A wire network of six cells at flux 1/3 per square

· · 1 · · ·
· · 1 · · ·
2 1 1 · · ·
2 1 1 · · ·
2 · 3 4 5 6
· · 3 4 · ·

Equal digits mark the unit squares of one cell, and thin wires follow the cells' outlines. With f = 1/3 flux quanta per square, bound the lowest eigenvalue λ of (−i d/ds − a)², where a is the vector potential along a wire and junctions are Kirchhoff. In a superconductor, λ sets the Little–Parks shift of Tc.

Bounds are rounded outwards (lower ones down, upper ones up). Percentages come from the printed bounds.

From the picture's lower left corner, the junctions are at A(1, 4), B(1, 2), C(2, 2), D(3, 2), E(4, 2), F(5, 2), G(4, 1), H(5, 1), I(3, 0). A ring of length P whose flux is δ from an integer costs at least (2πδ/P)². Share out each wire's kinetic energy among rings:

cells enclosed | wires | P | flux | level | share | share×level ≥
3 | CD CI DI | 6 | 2/3 | π²/81 | 1/20 | 0.00609
4 | DE DI EG GI | 6 | 2/3 | π²/81 | 1/20 | 0.00609
5 | EF EG FH GH | 4 | 1/3 | π²/36 | 1/20 | 0.01370
1, 3 | AB AD BC CI DI | 16 | 8/3 | π²/576 | 3/10 | 0.00514
5, 6 | EF EG FH′ GH | 6 | 2/3 | π²/81 | 1/20 | 0.00609
1, 2, 3 | AB′ AD BC CI DI | 20 | 11/3 | π²/900 | 11/20 | 0.00603
4, 5, 6 | DE DI EF FH′ GH GI | 10 | 4/3 | π²/225 | 1/20 | 0.00219
1, 3, 4, 5 | AB AD BC CI DE EF FH GH GI | 20 | 11/3 | π²/900 | 1/10 | 0.00109

No wire's shares may exceed 1 in all, and each wire collects share×level from every ring through it. The phase θ is for later.

wire | cells beside it | ℓ | θ = 2πf∫x dy | share used | cost per probability
AB | 1, 2 | 2 | −4π/3 | 2/5 | 0.00514 + 0.00109 = 0.00623
AB′ | 2 | 6 | 2π/3 | 11/20 | 0.00603
AD | 1 | 8 | −16π/3 | 19/20 | 0.00514 + 0.00603 + 0.00109 = 0.01226
BC | 1 | 1 | 0 | 19/20 | 0.00514 + 0.00603 + 0.00109 = 0.01226
CD | 1, 3 | 1 | 0 | 1/20 | 0.00609
CI | 3 | 3 | −8π/3 | 1 | 0.00609 + 0.00514 + 0.00603 + 0.00109 = 0.01835
DE | 4 | 1 | 0 | 1/5 | 0.00609 + 0.00219 + 0.00109 = 0.00937
DI | 3, 4 | 2 | −4π | 1 | 0.00609 + 0.00609 + 0.00514 + 0.00603 + 0.00219 = 0.02554
EF | 5 | 1 | 0 | 1/4 | 0.01370 + 0.00609 + 0.00219 + 0.00109 = 0.02307
EG | 4, 5 | 1 | −8π/3 | 3/20 | 0.00609 + 0.01370 + 0.00609 = 0.02588
FH | 5, 6 | 1 | −10π/3 | 3/20 | 0.01370 + 0.00109 = 0.01479
FH′ | 6 | 3 | −4π | 1/10 | 0.00609 + 0.00219 = 0.00828
GH | 5 | 1 | 0 | 1/4 | 0.01370 + 0.00609 + 0.00219 + 0.00109 = 0.02307
GI | 4 | 2 | −8π/3 | 1/5 | 0.00609 + 0.00219 + 0.00109 = 0.00937

The cheapest wire bounds the whole, so λ ≥ 0.00603, set by AB′. From above, London's trial state has constant modulus. If its phase winds (2, 1, 1, 1, 0, 0) times around the cells, its loop currents 2πj obey Kirchhoff's equations, with lengths as resistances and winding − flux as the source:

12j₁ − 2j₂ − j₃ = 2 − 2
−2j₁ + 8j₂ = 1 − 1
−j₁ + 6j₃ − 2j₄ = 1 − 2/3
−2j₃ + 6j₄ − j₅ = 1 − 2/3
−j₄ + 4j₅ − j₆ = −1/3
−j₅ + 4j₆ = −1/3

Thus j ≈ (0.00685, 0.00171, 0.07878, 0.06624, −0.09345, −0.10670), and Σj×(right side) ≈ 0.1151. Times 4π², over the total length 33, this gives λ ≤ 0.1377. The windings (2, 1, 0, 1, 0, 0) give the next-lowest value, 0.1786.

Solving on each wire gives an exact count. The levels below k² number Σ⌊kℓ/π⌋ plus the negative pivots of the Hermitian matrix with diagonal Σ cot kℓ and off-diagonals −Σexp(iθ)/sin kℓ.

Here every kℓ is below π, so only the pivots count.

k | pivots, A to I | count
0.1729 | 3.56, 4.34, 5.42, 3.72, 8.10, 9.03, 8.13, 8.06, 0.051 | 0
0.173 | 3.55, 4.33, 5.41, 3.70, 8.05, 9.00, 8.07, 8.04, −0.091 | 1

The count gives 0.029894 ≤ λ ≤ 0.029929. The rings reach 20% of that upper bound, and London's exceeds it by 360%.

The three methods at this and other fields:

flux f | rings' bound, best shares | λ | London's bound | windings
1/16 | 0.0181 | 0.0386 to 0.0387 | 0.0417 | (0, 0, 0, 0, 0, 0)
1/8 | 0.0188 | 0.0590 to 0.0591 | 0.0801 | (1, 0, 0, 0, 0, 0)
3/16 | 0.0315 | 0.0685 to 0.0686 | 0.131 | (1, 1, 0, 1, 0, 0)
1/4 | 0.0308 | 0.0626 to 0.0627 | 0.150 | (2, 1, 0, 1, 0, 0)
1/3 | 0.00628 | 0.029894 to 0.029929 | 0.138 | (2, 1, 1, 1, 0, 0)
3/8 | 0.0151 | 0.0393 to 0.0394 | 0.143 | (2, 1, 1, 1, 0, 0)
1/2 | 0.0346 | 0.0527 to 0.0528 | 0.161 | (3, 2, 1, 1, 0, 1)